A one-dimensional cluster ABCD with contact forces

The real line holds one particle A of mass 1, one particle B of mass 4, one particle C of mass 1 and one particle D of mass 1. H = Σpᵢ²/2mᵢ + Σgᵢⱼδ(xᵢ − xⱼ) over six pairs (ħ = 1), where g(AB) = 1, g(AC) = −3, g(AD) = −4, g(BC) = −2, g(BD) = −1 and g(CD) = −1. Is ABCD stable, and where is the bottom E of its spectrum?

Decimal bounds, including those on the margin of stability, are rounded outwards (lower ones down, upper ones up). Percentages come from the printed bounds.

A pair of reduced mass μ has the cusp exp(−κ|x|), with κ = −μg: κ(AB) = −1 × 4/5 = −4/5, κ(AC) = 3 × 1/2 = 3/2, κ(AD) = 4 × 1/2 = 2, κ(BC) = 2 × 4/5 = 8/5, κ(BD) = 1 × 4/5 = 4/5 and κ(CD) = 1 × 1/2 = 1/2. So AC is bound at −½ × 3/2 × 3 = −9/4, AD is bound at −½ × 2 × 4 = −4, BC is bound at −½ × 8/5 × 2 = −8/5, BD is bound at −½ × 4/5 × 1 = −2/5 and CD is bound at −½ × 1/2 × 1 = −1/4.

Hall–Post: the internal kinetic energy is the sum of the pairs' relative ones with weights (mᵢ + mⱼ)/7, and each weight divides that pair's energy. Dropping the AB repulsion leaves E ≥ −(9/4)/(2/7) − 4/(2/7) − (8/5)/(5/7) − (2/5)/(5/7) − (1/4)/(2/7) = −511/20 = −25.5500.

Barta: E is at least the least Hψ/ψ of any positive ψ. The product ψ of the six cusps cancels every δ, and decays in each gap at the rate a = Σκ of the pairs spanning it. With vᵢ = −∂ᵢ ln ψ/mᵢ, the twelve orderings up to reflection have
ordering | a | v | Hψ/ψ = −Σ½mv² | probability, rounded to sum to 1
ABCD | 27/10, 59/10, 33/10 | −27/10, −4/5, 13/5, 33/10 | −55/4 | 0.0326
ABDC | 27/10, 59/10, 18/5 | −27/10, −4/5, 23/10, 18/5 | −281/20 | 0.0298
ACBD | 27/10, 33/10, 33/10 | −27/10, −3/5, 0, 33/10 | −927/100 | 0.0582
ACDB | 27/10, 33/10, 8/5 | −27/10, −3/5, 17/10, 2/5 | −559/100 | 0.1201
ADBC | 27/10, 2, 18/5 | −27/10, 7/10, −2/5, 18/5 | −1069/100 | 0.0880
ADCB | 27/10, 2, 8/5 | −27/10, 7/10, 2/5, 2/5 | −429/100 | 0.1981
BACD | 8/5, 59/10, 33/10 | −2/5, −43/10, 13/5, 33/10 | −1839/100 | 0.0549
BADC | 8/5, 59/10, 18/5 | −2/5, −43/10, 23/10, 18/5 | −1869/100 | 0.0504
BCAD | 8/5, 2, 33/10 | −2/5, −2/5, −13/10, 33/10 | −669/100 | 0.1621
BDAC | 8/5, 33/10, 18/5 | −2/5, −17/10, −3/10, 18/5 | −829/100 | 0.0901
CABD | 18/5, 33/10, 33/10 | −18/5, 3/10, 0, 33/10 | −1197/100 | 0.0437
CBAD | 18/5, 2, 33/10 | −18/5, 2/5, −13/10, 33/10 | −1309/100 | 0.0720
The least value, in BADC, proves E ≥ −1869/100 = −18.6900. The probabilities go as 1/Πa, and averaging with their unrounded values gives E ≤ −9.1173.

The v need not be a gradient. Squaring ∂ᵢ + mᵢvᵢ proves E ≥ −max Σ½mv² whenever the separation speeds of two neighbours, before and after their exchange, add up to at least −2g: −2 for AB, 6 for AC, 8 for AD, 4 for BC, 2 for BD and 2 for CD. The optimum rounds to this, with v reversed and negated in mirror images.
ordering | v | Σ½mv²
ABCD | −1.88, −0.85, 2.22, 3.04 | 10.2972
ABDC | −1.86, −0.84, 2.02, 3.2 | 10.3012
ACBD | −3.21, −0.73, 0.2, 3.11 | 10.33455
ACDB | −3.97, −0.5, 1.62, 0.71 | 10.32585
ADBC | −3.21, 0.7, −0.16, 3.12 | 10.31545
ADCB | −4.15, 0.31, 0.19, 0.91 | 10.33355
BACD | −0.25, −3.28, 1.7, 2.6 | 10.3292
BADC | −0.25, −3.27, 1.58, 2.68 | 10.31085
BCAD | −0.99, −0.55, 0.47, 4.01 | 10.26195
BDAC | −0.69, −2.03, 1.12, 3.65 | 10.3011
CABD | −3.17, 0.35, −0.11, 3.23 | 10.32635
CBAD | −3.2, 0.36, −1.18, 2.91 | 10.30945
In CBAD, for instance, CB has 3.56 + 0.44 = 4 with BCAD, BA has −1.54 − 0.46 = −2 with CABD and AD has 4.09 + 3.91 = 8 with CBDA. Hence E ≥ −10.33455.

For an upper bound, let the rate in a gap depend freely on the two groups that it separates: a = 3.3 for A–BCD, 2.4 for B–ACD, 3.3 for C–ABD, 3.3 for D–ABC, 5.5 for AB–CD, 3.9 for AC–BD and 2.8 for AD–BC.
ordering | probability | v | Σ½mv² | contacts Σga
ABCD | 0.0481 | −3.3, −0.55, 2.2, 3.3 | 13.92 | 3.3 − 11 − 3.3 = −11
ABDC | 0.0481 | −3.3, −0.55, 2.2, 3.3 | 13.92 | 3.3 − 5.5 − 3.3 = −5.5
ACBD | 0.0679 | −3.3, −0.6, 0.15, 3.3 | 11.12 | −9.9 − 7.8 − 3.3 = −21
ACDB | 0.0933 | −3.3, −0.6, 1.5, 0.6 | 7.470 | −9.9 − 3.9 − 2.4 = −16.2
ADBC | 0.0945 | −3.3, 0.5, −0.125, 3.3 | 11.05 | −13.2 − 2.8 − 6.6 = −22.6
ADCB | 0.1300 | −3.3, 0.5, 0.4, 0.6 | 6.370 | −13.2 − 2.8 − 4.8 = −20.8
BACD | 0.0662 | −0.6, −3.1, 2.2, 3.3 | 13.39 | 2.4 − 16.5 − 3.3 = −17.4
BADC | 0.0662 | −0.6, −3.1, 2.2, 3.3 | 13.39 | 2.4 − 22 − 3.3 = −22.9
BCAD | 0.1300 | −0.6, −0.4, −0.5, 3.3 | 6.370 | −4.8 − 8.4 − 13.2 = −26.4
BDAC | 0.0933 | −0.6, −1.5, 0.6, 3.3 | 7.470 | −2.4 − 15.6 − 9.9 = −27.9
CABD | 0.0679 | −3.3, −0.6, 0.15, 3.3 | 11.12 | −9.9 + 3.9 − 3.3 = −9.3
CBAD | 0.0945 | −3.3, 0.125, −0.5, 3.3 | 11.05 | −6.6 + 2.8 − 13.2 = −17
The unrounded entries give E ≤ −9.7524, and sums of 3, 8 and 24 such functions give −9.8357, −9.9010 and −9.9308 (0.74 s).

Against E ≤ −9.9308, relative gaps are 157% for Hall–Post, 88% for Barta and 3.8% for the unrounded v, whose bound is −10.3124 (70 ms). Dropping the AB repulsion lowers that to −11.412. Uncertified, the optimum's multipliers (and the trial state) give probability 0.093 (0.119) to BCAD, 0.090 (0.112) to ADCB and 0.105 (0.101) to ADBC, the trial state's three likeliest orderings, while ⟨δ⟩ is 0.79 (1.09) for AB, 1.90 (1.83) for AC, 2.22 (2.20) for AD, 1.94 (1.85) for BC, 1.43 (1.44) for BD and 1.52 (1.51) for CD.

The same bound on the fragments gives thresholds of at least −7.7869 for B + ACD, −28/5 for AD + BC, at least −4.2014 for C + ABD, at least −3.7926 for D + ABC, at least −2.7666 for A + BCD, −53/20 for AC + BD and −1/4 for AB + CD. So ABCD is stable, by at least 2.1439, or about 22% of |E|.